Raising a 2-RDM bound without knowing the answer: 8 electrons in 7 orbitals of propadienone

Propadienone (C₃H₂O, SMILES C=C=C=O, with its heavy atoms numbered from the left). It lies in the xy plane. Bond lengths in Å: C1–C2 1.31; C2–C3 1.27. We keep 8 electrons in 7 localized RHF/cc-pVDZ orbitals, and freeze the other 20. Filled in the mean field: 1 = σ(C1–C2), 2 = p(O), 3 = πz(C1–C2), 4 = π(C2–C3). Empty: 5 = πz*(C1–C2), 6 = π*(C2–C3), 7 = σ*(C1–C2).

H = Σ h_pq E_pq + ½ Σ (pq|rs)(E_pq E_rs − δ_qr E_ps), where E_pq = a_p†a_q + b_p†b_q, and a and b annihilate up and down electrons. Our bounds are for this finite model, defined by these rounded integrals, with h_pq = h_qp, (pq|rs) = (qp|rs) = (rs|pq) and all others zero. Repulsion integrals under 8 were replaced by their mean field. All energies are in millihartree.
h11 = −3809, h22 = −2607, h33 = −2968, h44 = −3016, h55 = −2655, h66 = −2600, h77 = −2452, h14 = 27, h16 = 24, h17 = 230, h24 = −39, h26 = 150, h27 = −6, h35 = 275, h46 = −211, h47 = 11, h67 = 78
(11|11) = 760, (11|22) = 188, (11|33) = 501, (11|44) = 411, (11|55) = 522, (11|66) = 368, (11|77) = 698, (22|22) = 705, (22|33) = 204, (22|44) = 283, (22|55) = 189, (22|66) = 404, (22|77) = 187, (33|33) = 436, (33|44) = 378, (33|55) = 451, (33|66) = 344, (33|77) = 490, (44|44) = 488, (44|55) = 364, (44|66) = 461, (44|77) = 408, (55|55) = 508, (55|66) = 327, (55|77) = 538, (66|66) = 503, (66|77) = 367, (77|77) = 696
(13|13) = 63, (14|14) = 28, (15|15) = 26, (16|16) = 22, (17|17) = 145, (24|24) = 13, (26|26) = 77, (34|34) = 13, (35|35) = 127, (37|37) = 27, (45|45) = 10, (46|46) = 122, (47|47) = 18, (57|57) = 44, (67|67) = 19
(11|14) = −11, (11|16) = −16, (11|17) = −10, (11|24) = −31, (11|26) = −53, (11|27) = 8, (11|46) = 118, (11|47) = −10, (22|17) = −22, (22|24) = 20, (22|26) = 130, (22|27) = −10, (22|35) = −37, (22|46) = −79, (33|17) = −19, (33|24) = −16, (33|26) = −44, (33|35) = −25, (33|46) = 64, (44|17) = −77, (44|26) = −61, (44|35) = −93, (44|46) = 27, (55|17) = 12, (55|24) = −20, (55|26) = −42, (55|35) = 16, (55|46) = 78, (66|17) = −70, (66|24) = 16, (66|26) = −32, (66|35) = −81, (66|46) = −33, (77|14) = −10, (77|16) = −13, (77|24) = −30, (77|26) = −52, (77|27) = 8, (77|46) = 115, (77|47) = −8
(13|57) = 48, (14|16) = 23, (14|17) = −9, (14|46) = 8, (14|47) = −17, (14|67) = −20, (15|37) = 26, (16|47) = −16, (16|67) = −19, (17|26) = 13, (17|35) = 102, (17|46) = −34, (24|46) = −36, (26|35) = 13, (34|45) = −10, (35|46) = −21, (47|67) = 17

We want a good lower bound on the energy E of the lowest singlet, and will compare with a trial state only at the end. The variational 2-RDM (two-electron reduced density matrix) lower bound, or bootstrap, is a semidefinite program. Its unknowns are the one- and two-body moments (expectation values), and it minimizes ⟨H⟩ under conditions that the true state meets. The moments that it finds, the minimizer, need not be those of any state. They can be taken real, and averaged over spin rotations and the changes of orbitals' signs that leave H unchanged. We start with the sum rules ⟨N⟩ = 8, ⟨E_pq N⟩ = 8⟨E_pq⟩ and ⟨S²⟩ = 0, and with ⟨O†O⟩ ≥ 0 for every O that removes two electrons (the P condition), adds two (Q) or moves one (G). At each step we try further conditions, going on to larger ones, up to a limit, if none gains much. We shortlist them by their results, and from that list keep the cheapest that gains at least two thirds as much as the best.

For orbital 1, say, α1 = a1†a1, β1 = b1†b1, α1′ = 1 − α1, n1 = E11, m1 = 2 − n1, S1 is its spin, and s1 and d1 project on single and double occupation. Numbers are computed in floating point unless they are called proved. Proved bounds are rounded outwards. Unproved energies and gains can be off by 1 in their last digit, as we round them so that they add up. Working uses the printed numbers, an expectation value given without working uses the unrounded moments, and a 0 may be a small number rounded.

Step 1. P, Q and G give −14855.463. We show a few of the moments, rounded, in units of 10⁻⁴.
moment | meaning | minimizer
n5 | electrons in πz*(C1–C2) | 608
m3 | holes in πz(C1–C2) | 571
n6 | electrons in π*(C2–C3) | 458
m3n5 | holes in πz(C1–C2) times electrons in πz*(C1–C2) | 1065
m4n6 | holes in π(C2–C3) times electrons in π*(C2–C3) | 785
n5n6 | electrons in πz*(C1–C2) times electrons in π*(C2–C3) | 563
S5·S7 | spin correlation of πz*(C1–C2) and σ*(C1–C2) | −45
S1·S7 | spin correlation of σ(C1–C2) and σ*(C1–C2) | −41
S3·S5 | spin correlation of πz(C1–C2) and πz*(C1–C2) | −39
E53² | a pair from πz(C1–C2) to πz*(C1–C2) | −2963
E64² | a pair from π(C2–C3) to π*(C2–C3) | −2634
E71E53 | electrons from σ(C1–C2) to σ*(C1–C2) and from πz(C1–C2) to πz*(C1–C2) | −1598

Erdahl's T1 condition is ⟨O†O + OO†⟩ ≥ 0 for any sum O of products of three annihilators. The three-body terms cancel. T2 is like T1, but for products of a creator followed by two annihilators. The negative eigenvalues of the whole T1 matrix, over spin orbitals, add up to −1206 in those units, with most weight on products of the orbitals 157 (8%), 455 (6%), 246 (5%) and 357 (5%). Those of T2 add up to −7318, led by 5†36 (5%), 6†46 (3%), 3†45 (3%) and 5†35 (3%).

To find the numbered tests, we scan thousands of simple inequalities at the minimizer, and pick a few that it breaks, favouring short ones with a large estimated gain.

(1) The spin of πz*(C1–C2) can couple to σ(C1–C2) only while that holds one electron, and S1·S5 is −¾ in a singlet and ¼ in a triplet. So S1·S5 ≤ ¼ s1.
⟨¼ s1 − S1·S5⟩ = ¼(68) − 26 = −9, which is impossible.

(2) The spin of σ*(C1–C2) can't pair fully with σ(C1–C2) and πz*(C1–C2) at once. They have spin j ≤ 1, and its product with a spin ½ is at least −(j + 1)/2. So S7·(S1 + S5) ≥ −s7.
⟨s7 + S1·S7 + S5·S7⟩ = 72 + (−41) + (−45) = −14, which is impossible.

(3) X = α5 + α7 − α1′ takes integer values, so X(X − 1) ≥ 0.
⟨½X(X − 1)⟩ = ⟨α1′ − α1′α5 − α1′α7 + α5α7⟩ = 79 − 28 − 72 + 13 = −8, which is impossible.

Braces limit O to some orbitals. Three sets in braces give the orbitals for each of O's three factors. Doublet or quartet limits O to that spin. The Brillouin conditions are ⟨[H, E_pq]⟩ = 0, which holds in any eigenstate.
A condition's cost is its number of Lagrange multipliers: one for an equation or inequality, and r(r + 1)/2 for each spin block with r rows, which makes 3724 for P, Q and G. Its least eigenvalue is that of its matrix at the current minimizer, in the moments' units, with a row for each distinct product of operators. Its gain is the rise in the bound when we add it and solve again.
To search for good orbitals for a type of condition, we estimate the gains of many choices, solve with up to three of the most promising, and list the best. Other candidates may just take the orbitals of a numbered test. In all we solve with 18 conditions, and list 9.
condition | cost | least eigenvalue | gain
(1) alone | 1 | – | 0.019
(2) alone | 1 | – | 0.058
(3) alone | 1 | – | 0.084
Brillouin conditions | 21 | – | 0.000
T1 on {1,5,7} | 37 | −14 | 0.099
quartet T1 on {1,3,5,6,7} | 55 | −8.2 | 0.281
quartet T2 on {4,6}†{3,5,6}{4,5,6} | 78 | −31 | 0.363
quartet T2 on {1,3,5,7} | 300 | −17 | 0.738
T1 on {1,4}{6,7}{1,3,5,7} | 484 | −18 | 0.656
Nothing comes from the Brillouin conditions, since P, Q and G are the same in any orbitals, so that no rotation of the minimizer can lower its energy. We keep quartet T2 on {1,3,5,7}, and the bound rises to −14854.725.

Step 2. From here on we mostly pick moments that have changed a lot, or that a test below depends on.
moment | meaning | last minimizer | minimizer
d6 | π*(C2–C3) doubly occupied | 223 | 222
m3m4 | holes in πz(C1–C2) times holes in π(C2–C3) | 428 | 499
S1·S7 | spin correlation of σ(C1–C2) and σ*(C1–C2) | −41 | −44
S5·S6 | spin correlation of πz*(C1–C2) and π*(C2–C3) | 4 | 13
E71E64 | electrons from σ(C1–C2) to σ*(C1–C2) and from π(C2–C3) to π*(C2–C3) | 430 | 554

The negative eigenvalues of T1 add up to −1081, led by 455 (12%), 336 (9%), 157 (5%) and 137 (5%). Those of T2 add up to −7183, led by 5†36 (7%), 3†45 (7%), 6†46 (3%) and 5†35 (3%).

(4) The spin of πz*(C1–C2) can couple to π*(C2–C3) only while that holds one electron. So S5·S6 ≤ ¼ s6.
⟨¼ s6 − S5·S6⟩ = ¼(18) − 13 = −8.5, which is impossible.

(5) This tests the amplitude for moving two electrons from σ(C1–C2) and π*(C2–C3) to π(C2–C3) and σ*(C1–C2) with the T2 operators u = b1†a1a7, v = b3†a3a7 and w = b4†a1a6, writing (u,v) for ⟨u†v + vu†⟩.
(u,u) = ⟨α1β1′α7 + α1′β1α7′⟩ = ⟨α1′ − α1′β1′ − α1′α7 + β1′α7⟩ = 78 − 37 − 68 + 39 = 12
(v,v) = ⟨α3β3′α7 + α3′β3α7′⟩ = ⟨α3′ − α3′β3′ − α3′α7 + β3′α7⟩ = 279 − 234 − 18 + 32 = 59
(w,w) = ⟨α1β4′α6 + α1′β4α6′⟩ = ⟨α1′ − α1′β4′ − α1′α6 + β4′α6⟩ = 78 − 23 − 31 + 191 = 215
(u,v) = ⟨−a1†b3†b1a3⟩ = −25
(u,w) = ⟨−a7†b4†b1a6⟩ = −43
(v,w) = 0
For O = 7u + 3v + w, (O,O) = 49(12) + 9(59) + 215 + 42(−25) + 14(−43) + 6(0) = −318, which is impossible.

We can ask that a few orbitals have a positive reduced density matrix, with only the electron numbers and spins that the other orbitals can complete. Its higher moments are new unknowns, shared with any other condition on those orbitals. A density matrix has a row for each allowed state. Higher moments are chosen to make the least eigenvalue as large as possible, even where kept conditions share them.
We solve with 17 conditions, and list 9.
condition | cost | least eigenvalue | gain
(4) alone | 1 | – | 0.004
(5) with any coefficients | 6 | −6.0 | 0.318
density matrix of {5,6} | 15 | −4.2 | 0.004
quartet T1 on {1,3,4,5,6,7} | 210 | −5.2 | 0.265
T1 on {1,4,6,7} | 220 | −15 | 0.524
quartet T2 on {1,4,6,7} | 300 | −18 | 0.459
T2 on {4,6}†{3,4}{4,5,6} | 308 | −28 | 0.169
T1 on {1,4}{6,7}{1,3,5,7} | 484 | −12 | 0.509
doublet T2 on {3,4,5,6}†{4,6}{3,5,6} | 990 | −77 | 0.299
We keep T1 on {1,4,6,7}, and the bound rises to −14854.201.

Step 3.
moment | meaning | last minimizer | minimizer
m1n6 | holes in σ(C1–C2) times electrons in π*(C2–C3) | 126 | 96
m2n5 | holes in p(O) times electrons in πz*(C1–C2) | 99 | 73
m4n7 | holes in π(C2–C3) times electrons in σ*(C1–C2) | 75 | 52
E51² | a pair from σ(C1–C2) to πz*(C1–C2) | −332 | −465
E13E75 | electrons from πz(C1–C2) to σ(C1–C2) and from πz*(C1–C2) to σ*(C1–C2) | −49 | −67

The negative eigenvalues of T1 add up to −1043, led by 455 (14%), 336 (12%), 366 (6%) and 456 (5%). Those of T2 add up to −6953, led by 3†45 (8%), 5†36 (8%), 5†35 (3%) and 4†36 (3%).

(6) This tests the amplitude for moving a pair from σ(C1–C2) to π(C2–C3) with the T2 operators u = b4†a1a7, v = b4†a3a5 and w = b1†a4a7.
(u,u) = ⟨α1β4′α7 + α1′β4α7′⟩ = ⟨α1′ − α1′β4′ − α1′α7 + β4′α7⟩ = 77 − 18 − 66 + 14 = 7
(v,v) = ⟨α3β4′α5 + α3′β4α5′⟩ = ⟨α3′ − α3′β4′ − α3′α5 + β4′α5⟩ = 278 − 125 − 267 + 135 = 21
(w,w) = ⟨β1′α4α7 + β1α4′α7′⟩ = ⟨α4′ − β1′α4′ + β1′α7 − α4′α7⟩ = 195 − 18 + 37 − 12 = 202
(u,v) = ⟨a1†a7†a5a3⟩ = −11
(u,w) = ⟨−a4†b4†b1a1⟩ = −40
(v,w) = 0
For O = 6u + 3v + w, (O,O) = 36(7) + 9(21) + 202 + 36(−11) + 12(−40) + 6(0) = −233, which is impossible.

We solve with 15 conditions, and list 8.
condition | cost | least eigenvalue | gain
(6) alone | 1 | – | 0.094
T2 on {1,4}†{5,7}{1,3,4} | 378 | −5.8 | 0.163
T1 on {1,4}{6,7}{1,3,5,7} | 484 | −8.0 | 0.249
quartet T1 | 630 | −6.6 | 0.299
T1 on {1,3,4,5,7} | 875 | −70 | 0.615
doublet T2 on {2,3,4,6}†{4,6}{3,4,5,6} | 1176 | −98 | 0.265
T2 on {3,4,5,6}†{4,6}{3,5,6} | 1200 | −83 | 0.300
quartet T2 on {2,3,4,5,6} | 1275 | −84 | 0.525
We keep T1 on {1,3,4,5,7}, and the bound rises to −14853.586.

Step 4. The unit is now 10⁻⁵.
moment | meaning | last minimizer | minimizer
m1 | holes in σ(C1–C2) | 1538 | 1501
n6 | electrons in π*(C2–C3) | 4524 | 4502
m3n6 | holes in πz(C1–C2) times electrons in π*(C2–C3) | 5753 | 4087
m4n5 | holes in π(C2–C3) times electrons in πz*(C1–C2) | 5509 | 3804
E53² | a pair from πz(C1–C2) to πz*(C1–C2) | −29612 | −29780

The negative eigenvalues of T1 add up to −6103, led by 357 (7%), 456 (6%), 246 (6%) and 455 (5%). Those of T2 add up to −38393, led by 5†35 (4%), 5†36 (4%), 6†46 (4%) and 3†45 (3%).

(7) X = α2′ + α4′ − α6 takes integer values, so X(X − 1) ≥ 0.
⟨½X(X − 1)⟩ = ⟨α6 + α2′α4′ − α2′α6 − α4′α6⟩ = 2251 + 25 − 386 − 1902 = −12, which is impossible.

(8) This tests the amplitude for moving two electrons from σ(C1–C2) and π*(C2–C3) to π(C2–C3) and σ*(C1–C2) with the T2 operators u = b1†a1a7, v = b3†a3a7, w = b3†a1a5 and x = b4†a1a6.
(u,u) = ⟨α1β1′α7 + α1′β1α7′⟩ = ⟨α1′ − α1′β1′ − α1′α7 + β1′α7⟩ = 113
(v,v) = ⟨α3β3′α7 + α3′β3α7′⟩ = ⟨α3′ − α3′β3′ − α3′α7 + β3′α7⟩ = 570
(w,w) = ⟨α1β3′α5 + α1′β3α5′⟩ = ⟨α1′ − α1′β3′ − α1′α5 + β3′α5⟩ = 2608
(x,x) = ⟨α1β4′α6 + α1′β4α6′⟩ = ⟨α1′ − α1′β4′ − α1′α6 + β4′α6⟩ = 2272
(u,v) = ⟨−a1†b3†b1a3⟩ = −242
(u,w) = ⟨−a7†b3†b1a5⟩ = 483
(u,x) = ⟨−a7†b4†b1a6⟩ = −372
(v,w) = ⟨a3†a7†a5a1⟩ = −1043
(v,x) = 0
(w,x) = ⟨−a6†b3†b4a5⟩ = −2
For O = 8u + 2v − w + x, (O,O) = 64(113) + 4(570) + 2608 + 2272 + 32(−242) − 16(483) + 16(−372) − 4(−1043) + 4(0) − 2(−2) = −2856, which is impossible.

We solve with 16 conditions, and list 8.
condition | cost | least eigenvalue | gain
(8) with any coefficients | 10 | −47 | 0.300
density matrix of {2,4,6} | 105 | −2.5 | 0.046
T1 on {2,4,6,7} | 220 | −54 | 0.078
T1 on {1,4}{6,7}{1,2,3,7} | 484 | −90 | 0.138
doublet T2 on {3,4,5,6}†{2,4}{3,5,6} | 1176 | −202 | 0.151
quartet T2 on {1,2,4,6,7} | 1275 | −111 | 0.563
quartet T2 on {2,3,4,5,6} | 1275 | −368 | 0.396
T2 on {4,6,7}†{3,5}{2,4,6,7} | 1476 | −235 | 0.284
We keep quartet T2 on {1,2,4,6,7}, and the bound rises to −14853.023.

Step 5. The unit is now 10⁻⁴.
moment | meaning | last minimizer | minimizer
S3·S6 | spin correlation of πz(C1–C2) and π*(C2–C3) | −2 | −16
S4·S5 | spin correlation of π(C2–C3) and πz*(C1–C2) | 0 | −14
E31² | a pair from σ(C1–C2) to πz(C1–C2) | 66 | 59
E54E43 | electrons from π(C2–C3) to πz*(C1–C2) and from πz(C1–C2) to π(C2–C3) | −3 | 8
E63E54 | electrons from πz(C1–C2) to π*(C2–C3) and from π(C2–C3) to πz*(C1–C2) | −325 | −532

The negative eigenvalues of T1 add up to −478, led by 456 (9%), 357 (7%), 455 (7%) and 346 (6%). Those of T2 add up to −3114, led by 5†35 (5%), 5†36 (5%), 3†45 (4%) and 3†35 (4%).

(9) This tests the amplitude for moving two electrons from π(C2–C3) and πz*(C1–C2) to πz(C1–C2) and π*(C2–C3) with the T2 operators u = b4†a4a5, v = b4†a3a4, w = b6†a3a6 and x = b6†a4a5.
(u,u) = ⟨α4β4′α5 + α4′β4α5′⟩ = ⟨α4′ − α4′β4′ − α4′α5 + β4′α5⟩ = 196 − 180 − 101 + 92 = 7
(v,v) = ⟨α3α4β4′ + α3′α4′β4⟩ = ⟨β4′ + α3′α4′ − α3′β4′ − α4′β4′⟩ = 196 + 96 − 90 − 180 = 22
(w,w) = ⟨α3α6β6′ + α3′α6′β6⟩ = ⟨α6 − α3′α6 + α3′β6 − α6β6⟩ = 228 − 109 + 98 − 211 = 6
(x,x) = ⟨α4α5β6′ + α4′α5′β6⟩ = ⟨α5 − α4′α5 + α4′β6 − α5β6⟩ = 286 − 101 + 184 − 107 = 262
(u,v) = ⟨a5†a3α4′ − a5†a3β4′⟩ = −2 − (−9) = 7
(u,w) = 0
(u,x) = ⟨b6†b4α4′ − b6†b4α5⟩ = 20 − (−14) = 34
(v,w) = ⟨−a4†b6†b4a6⟩ = −6
(v,x) = ⟨a3†b6†b4a5⟩ = −61
(w,x) = ⟨a3†a6†a5a4⟩ = 44
For O = 5u − 4v + 3w − 2x, (O,O) = 25(7) + 16(22) + 9(6) + 4(262) − 40(7) + 30(0) − 20(34) − 24(−6) + 16(−61) − 12(44) = −691, which is impossible.

We solve with 8 conditions, and list 6.
condition | cost | least eigenvalue | gain
(9) with any coefficients | 10 | −12 | 0.062
Brillouin conditions | 21 | – | 0.030
quartet T2 on {3,4,5,6} | 300 | −30 | 0.150
quartet T1 | 630 | −7.5 | 0.059
density matrix of {3,4,5,6} | 902 | −3.0 | 0.319
T2 on {3,4,5,6}†{3,4,5}{3,4,5,6} | 2130 | −66 | 0.160
We keep the density matrix of {3,4,5,6}, and the bound rises to −14852.704.

Step 6.
moment | meaning | last minimizer | minimizer
m1 | holes in σ(C1–C2) | 146 | 145
m3m4 | holes in πz(C1–C2) times holes in π(C2–C3) | 373 | 31
m3n6 | holes in πz(C1–C2) times electrons in π*(C2–C3) | 413 | 52
E51E73 | electrons from σ(C1–C2) to πz*(C1–C2) and from πz(C1–C2) to σ*(C1–C2) | 37 | 45
E71E46 | electrons from σ(C1–C2) to σ*(C1–C2) and from π*(C2–C3) to π(C2–C3) | −127 | −124

The negative eigenvalues of T1 add up to −166, led by 137 (17%), 157 (12%), 167 (7%) and 466 (5%). Those of T2 add up to −812, led by 5†17 (4%), 7†17 (3%), 5†37 (3%) and 6†46 (3%).

(10) This tests the amplitude for moving two electrons from σ(C1–C2) and πz*(C1–C2) to πz(C1–C2) and σ*(C1–C2) with the T2 operators u = b1†a1a7, v = b3†a1a5, w = b5†a5a7 and x = b4†a1a6.
(u,u) = ⟨α1β1′α7 + α1′β1α7′⟩ = ⟨α1′ − α1′β1′ − α1′α7 + β1′α7⟩ = 73 − 34 − 63 + 35 = 11
(v,v) = ⟨α1β3′α5 + α1′β3α5′⟩ = ⟨α1′ − α1′β3′ − α1′α5 + β3′α5⟩ = 73 − 33 − 17 + 236 = 259
(w,w) = ⟨α5β5′α7 + α5′β5α7′⟩ = ⟨β5 − α5β5 + α5α7 − β5α7⟩ = 282 − 233 + 9 − 32 = 26
(x,x) = ⟨α1β4′α6 + α1′β4α6′⟩ = ⟨α1′ − α1′β4′ − α1′α6 + β4′α6⟩ = 73 − 12 − 13 + 180 = 228
(u,v) = ⟨−a7†b3†b1a5⟩ = 47
(u,w) = ⟨−a1†b5†b1a5⟩ = 13
(u,x) = ⟨−a7†b4†b1a6⟩ = −29
(v,w) = ⟨a7†b3†b5a1⟩ = 56
(v,x) = ⟨−a6†b3†b4a5⟩ = 15
(w,x) = 0
For O = 18u − 3v − 3w + 2x, (O,O) = 324(11) + 9(259) + 9(26) + 4(228) − 108(47) − 108(13) + 72(−29) + 18(56) − 12(15) − 12(0) = −699, which is impossible.

We solve with 12 conditions, and list 7.
condition | cost | least eigenvalue | gain
(10) alone | 1 | – | 0.075
Brillouin conditions | 21 | – | 0.038
T1 on {1,3,4,6,7} | 875 | −4.5 | 0.149
T2 on {1,3,4,5}†{1,5}{5,6,7} | 1200 | −3.0 | 0.113
quartet T2 on {1,3,4,6,7} | 1275 | −2.5 | 0.119
quartet T2 on {1,3,4,5,6,7}†{1,5,6,7}{3,5,6,7} | 1830 | −5.9 | 0.268
T2 on {3,4,5,6}†{3,4,5}{3,4,5,6} | 2130 | 3.4 | 0.000
The last addition has cut the gain of T2 on {3,4,5,6}†{3,4,5}{3,4,5,6} from 0.160 to 0.000. We keep quartet T2 on {1,3,4,5,6,7}†{1,5,6,7}{3,5,6,7}, and the bound rises to −14852.436.

We stop here, as the conditions' gains have become small next to their total so far.

How much is still missing? The bound has risen by 3.027, while the sum of T2's negative eigenvalues, in units of 10⁻⁴, has gone from −7318 to −444. But that sum can't see what T2 itself misses, so a small one doesn't mean a small gap. To know, we need an upper bound.
A configuration lists the number of electrons in each orbital. The upper bound comes from a trial state, here the lowest singlet eigenvector, at −14850.969. Its main configurations, with their weights rounded down, are 2222000 94.5%, 2202200 2.1%, 2220020 1.6%, 1212101 0.66%, 2022020 0.25%, 0222002 0.23%. So the gap was 4.494 and is now 1.467, with 67% of it closed.

T2′ extends T2 by letting each of its two squares add its own single annihilators, on any of the same orbitals, to O.
These six additions cost 5402. Leaving out each addition in turn would lose 0.000, 0.011, 0.272, 0.177, 0.199 and 0.268. So quartet T2 on {1,3,5,7} could now be dropped. For comparison, P, Q and G would leave 1.400 with all of T1 at a cost of 6958, or 0.091 with all of T2′ at a cost of 74781.

For the conditions that we kept, the Lagrange multipliers write H as a constant plus terms with nonnegative expectation values (a sum-of-squares certificate, too long to print). Rounding them and the trial state, checking in exact arithmetic and rounding the result outwards proves −14852.436 ≤ E ≤ −14850.969.
Evaluating the certificate in the trial state shows where the remaining gap is, rounded so as to add up: 0.096 in P, 0.070 in Q, 0.494 in G, 0.072 in T1 on {1,4,6,7}, 0.261 in T1 on {1,3,4,5,7}, 0.105 in quartet T2 on {1,2,4,6,7}, 0.091 in the density matrix of {3,4,5,6} and 0.278 in quartet T2 on {1,3,4,5,6,7}†{1,5,6,7}{3,5,6,7}. The other condition has under 0.001.